Squares of spin sums for a Heisenberg magnet on a pentagon

Site i has spin sᵢ and spin vector Sᵢ (ħ = 1). Enclose the lowest eigenvalue E₀ of
  (a) H = 2S₁·S₂ + S₁·S₅ + S₂·S₃ + 2S₃·S₄ + S₄·S₅, with all spins 5/2
  (b) H = S₁·S₂ + S₁·S₅ + 2S₂·S₃ + 2S₃·S₄ + 2S₄·S₅, with all spins 7/2

Bounds are rounded outwards (lower ones down, upper ones up). Percentages come from the rounded numbers as printed, and those for product states are rounded up.

(a) Each Sᵢ² is a number, so any diagonal may be added to the matrix of couplings. The diagonal (2, 3, 3, 2, 2) makes it positive semidefinite:
  2H + 2S₁² + 3S₂² + 3S₃² + 2S₄² + 2S₅² = (1/2)(2S₁ + 2S₂ + S₅)² + (S₂ + S₃ − S₅)² + (1/2)(2S₃ + 2S₄ + S₅)².
So E₀ ≥ −[2·(35/4) + 3·(35/4) + 3·(35/4) + 2·(35/4) + 2·(35/4)]/2 = −105/2 = −52.5. Not every square can vanish:
  (2S₁ + 2S₂ + S₅)² ≥ 11/4. With A = S₁ + S₂ and B = S₅ it equals 2(A + B)² + 2A² − B², which is least when A + B, A and B have the spins 3/2, 1 and 5/2.
  (S₂ + S₃ − S₅)² ≥ 19/4. With A = S₂ + S₃ and B = S₅ it equals −(A + B)² + 2A² + 2B², which is least when the spins are 9/2, 2 and 5/2.
  (2S₃ + 2S₄ + S₅)² ≥ 11/4. With A = S₃ + S₄ and B = S₅ it equals 2(A + B)² + 2A² − B², which is least when the spins are 3/2, 1 and 5/2.
This adds [(1/2)·(11/4) + 19/4 + (1/2)·(11/4)]/2, and E₀ ≥ −195/4 = −48.75.

For an upper bound, take coherent spins in a plane, with sites 1 to 5 at 0°, 150°, 300°, 90°, 210°. Each bond gives its coupling times sᵢsⱼ times a cosine. Leaving out any zeros, ⟨H⟩ = (25/2)·(−√3/2) + (25/4)·(−√3/2) + (25/4)·(−√3/2) + (25/2)·(−√3/2) + (25/4)·(−1/2) = −25/8 − 75√3/4 ≤ −35.6009. For classical vectors of lengths sᵢ the same identity gives H ≥ −75/2, so no product state is more than 5.4% deeper.

To do better, take the state with
  S₁ and S₂ + S₅ (spin 5) coupled to spin 5/2 up, with scalar product −15 and ⟨S₁ᶻ⟩ = −25/14, ⟨S₂ᶻ⟩ = ⟨S₅ᶻ⟩ = 15/7
  the singlet S₃·S₄ = −35/4
In a group of sites at its largest spin p, Sᵢ acts as sᵢ/p times the group's spin, and an inner bond gives sᵢsⱼ. The moments follow from a rule: if spins p and q are coupled to total spin S with Sᶻ = S, the first has the mean z component [S(S+1) + p(p+1) − q(q+1)]/(2S + 2). A bond between separate factors of the state gives ⟨Sᵢᶻ⟩⟨Sⱼᶻ⟩. This gives ⟨H⟩ = 2·(−15/2) − 15/2 + 2·(−35/4) = −40.

Hence −48.75 ≤ E₀ ≤ −40, a gap of 22% of the trial energy's depth below the spectrum's mean (at 0). Numerically (uncertified) E₀ ≈ −44.9870, so the upper bound has 57% of the slack.

(b) The diagonal (3/2, 2, 4, 4, 2) makes the couplings positive semidefinite:
  2H + (3/2)S₁² + 2S₂² + 4S₃² + 4S₄² + 2S₅² = (1/2)(S₁ + 2S₂ + 2S₃)² + (S₁ − S₃ + S₅)² + (S₃ + 2S₄ + S₅)².
So E₀ ≥ −[(3/2)·(63/4) + 2·(63/4) + 4·(63/4) + 4·(63/4) + 2·(63/4)]/2 = −1701/16 = −106.3125. Also
  (S₁ + 2S₂ + 2S₃)² ≥ 15/4. With A = S₁ and B = S₂ + S₃ it equals 2(A + B)² − A² + 2B², which is least when the spins are 3/2, 7/2 and 2.
  (S₁ − S₃ + S₅)² ≥ 27/4. With A = S₁ + S₅ and B = S₃ it equals −(A + B)² + 2A² + 2B², which is least when the spins are 13/2, 3 and 7/2.
  (S₃ + 2S₄ + S₅)² ≥ 7. With A = S₃ + S₅ and B = S₄ it equals 2(A + B)² − A² + 2B², which is least when the spins are 5/2, 6 and 7/2.
This adds [(1/2)·(15/4) + 27/4 + 7]/2, and E₀ ≥ −197/2 = −98.5.

For an upper bound, take coherent spins in a plane, with sites 1 to 5 at 0°, 120°, 270°, 60°, 210°. Then ⟨H⟩ = (49/4)·(−1/2) + (49/4)·(−√3/2) + (49/2)·(−√3/2) + (49/2)·(−√3/2) + (49/2)·(−√3/2) = −49/8 − 343√3/8 ≤ −80.3866. For classical vectors the same identity gives H ≥ −1323/16, so no product state is more than 2.9% deeper.

To do better, take the state with
  S₂ + S₄ (spin 7) and S₃ + S₅ (spin 7) coupled to spin 0, with scalar product −56
  S₁ᶻ = 7/2
This gives ⟨H⟩ = 2·(−14) + 2·(−14) + 2·(−14) = −84.

Hence −98.5 ≤ E₀ ≤ −84, a gap of 17% of the trial energy's depth below the spectrum's mean (at 0). Numerically E₀ ≈ −94.8398, so the upper bound has 75% of the slack.